The Hartree–Fock weight in GeCl⁺, from energy moments

GeCl⁺ has a bond of 2.08 Å, with z pointing from Ge to Cl. Ĥ is the Coulomb Hamiltonian of 10 electrons (38 more are frozen) in 8 orbitals: 10σ² 11σ² 5π⁴ 12σ² of Hartree–Fock (RHF) in cc-pVTZ, and the 3 virtual combinations closest to the STO-3G space. Its rounded integrals define a finite-basis problem, not the continuum one. Energies are in mEh, with totals counted from E(RHF) = −2534.687 Eh. The Fock levels are 10σ −1340 (87% on Cl), 11σ −895 (57% on Ge), 5π −713 (92% on Cl), 12σ −683 (61% on Ge), 6π −191 (92% on Ge) and 13σ 19 (70% on Ge). Percentages are uncertified weights of orbitals on atoms and, below, of vectors in excitations i → a of the RHF determinant (only the largest are listed).

ψ is the lowest of 328 ¹A₁ states (in C₂v), with energy E₀. Bound w = |⟨Φ|ψ⟩|², for the RHF determinant Φ, from its Lanczos coefficients a_k (diagonal) and b_k, which encode its energy moments, and a sharp floor under the second level. Bounds are rounded outwards. Widths are taken from the printed bounds; other table entries, intermediate steps and diagnostics use unrounded values.

As exceptions, (V/D)², the share of the variance and the share of the slack come from the printed numbers.

The second ¹A₁ level (88% 5π → 6π), rounded down, is β = 183. A verified Cholesky factorization of Ĥ − β plus a rank-one term proves that only ψ lies below it (this step needs the whole matrix, and is not timed below). So w is Φ's whole weight below 183. These are the heaviest excitations in ψ, each with the norm V and mean energy D of its part of ĤΦ, and the first-order weight (V/D)² (all uncertified):
excitation | coupling V | energy D | (V/D)² | weight in ψ
11σ 12σ → 6π² | 75 | 845 | 0.0079 | 0.011
5π 12σ → 6π 13σ | 87 | 864 | 0.010 | 0.0094
12σ² → 6π² | 55 | 528 | 0.011 | 0.0087
5π² → 6π² | 66 | 993 | 0.0044 | 0.0063
11σ² → 6π² | 76 | 983 | 0.0060 | 0.0061

Their V² make up 61% of the variance, b₁² = 208.65². With a₁ = 0, Cantelli's inequality gives w ≥ 183²/(183² + 208.65²) ≈ 0.434. Next, a₂ = 1120.89, so the Ritz values are 560.445 ∓ √(560.445² + 208.65²) = −37.58 and 1158.47. As E₀ is below the first, averaging (Ĥ − 1158.47)² in Φ gives w ≤ (208.65² + 1158.47²)/1196.05² ≈ 0.969 (Gauss). For the other side, the pivots of the Lanczos matrix minus β start from d₁ = −183, with d₂ = 1120.89 − 183 + 208.65²/183 = 1175.8. Closing the chain with a* = β + b₂²/d₂ = 183 + 615.20²/1175.8 = 504.9 makes β an eigenvalue, with the levels −78.9, 183 and 1521.7 (Gauss–Radau) and the lowest eigenvector (1, −0.3783, 0.3986). No spectrum with these moments has less weight below β (Chebyshev–Markov–Stieltjes), so w ≥ 1/(1 + 0.3783² + 0.3986²) ≈ 0.768.

Repeating this for 10 steps (0.9 ms to find a_k and b_k), the lowest levels also enclose E₀ (Lehmann, Ritz). The last column uses the uncertified w = 0.94023:
k | a_k | b_k | d_k | a* | E₀ ≥ | E₀ ≤ | w ≥ | w ≤ | width/(1 − w)
1 | 0 | 209 | −183 | −55 | −237.9 | 0 | 0.434 | 1 | 9.5
2 | 1121 | 615 | 1176 | 505 | −79.0 | −37.5 | 0.768 | 0.969 | 3.4
3 | 2169 | 1115 | 1664 | 930 | −55.6 | −43.8 | 0.879 | 0.955 | 1.3
4 | 3082 | 1629 | 2152 | 1416 | −49.8 | −45.4 | 0.916 | 0.950 | 0.57
5 | 3631 | 1892 | 2215 | 1799 | −48.1 | −46.1 | 0.929 | 0.947 | 0.30
6 | 4021 | 1992 | 2222 | 1969 | −47.36 | −46.44 | 0.9353 | 0.9443 | 0.15
7 | 4072 | 2149 | 2103 | 2380 | −47.12 | −46.63 | 0.9376 | 0.9430 | 0.090
8 | 4076 | 1453 | 1696 | 1428 | −46.99 | −46.77 | 0.9391 | 0.9418 | 0.045
9 | 2549 | 1386 | 1121 | 1897 | −46.942 | −46.843 | 0.9395 | 0.9410 | 0.025
10 | 3684 | 1682 | 1787 | 1766 | −46.921 | −46.874 | 0.93986 | 0.94060 | 0.012

At k = 3, 81% of the slack is in the lower bound, whose spectrum puts 0.092 at 183. The true second level has no weight, and the heaviest excited levels have 0.0095 at 223 (77% 5π → 6π), 0.0063 at 557 (57% 11σ → 13σ) and 0.0063 at 702 (39% 11σ 12σ → 6π²), uncertified. Lowering β to 68 or −1 would leave w ≥ 0.730 or 0.312. Knowing E₀ = −46.90 would give Eckart's w ≥ 183/229.90 ≈ 0.79, and Gordon's w ≤ 1/(1 + (46.90/208.65)²) ≈ 0.952, and then [0.915, 0.946] at k = 2, [0.9334, 0.9428] at k = 3 and [0.9376, 0.9417] at k = 4.

Varying Ge–Cl, with new orbitals each time:
Ge–Cl | b₁ | a₂ | b₂ | β | w ≥ (Cantelli) | w at k = 2 | w later | heaviest excitation
1.80 Å | 210 | 1283 | 686 | 268 | 0.618 | [0.855, 0.976] | [0.9486, 0.9533] at k = 6 | 1.5% 12σ² → 6π²
2.08 Å | 209 | 1121 | 615 | 183 | 0.434 | [0.768, 0.969] | [0.9391, 0.9418] at k = 8 | 1.1% 11σ 12σ → 6π²
2.40 Å | 203 | 951 | 530 | 104 | 0.207 | [0.611, 0.960] | [0.9191, 0.9223] at k = 10 | 1.8% 12σ 5π → 6π 13σ
2.80 Å | 197 | 797 | 449 | 29 | 0.021 | [0.305, 0.949] | [0.8730, 0.8775] at k = 14 | 2.9% 12σ² → 13σ²
3.30 Å | 197 | 672 | 424 | −38 | none | [0.005, 0.932] | [0.7794, 0.7840] at k = 18 | 10% 12σ² → 13σ²

So w falls at each step from 1.80 Å to 3.30 Å.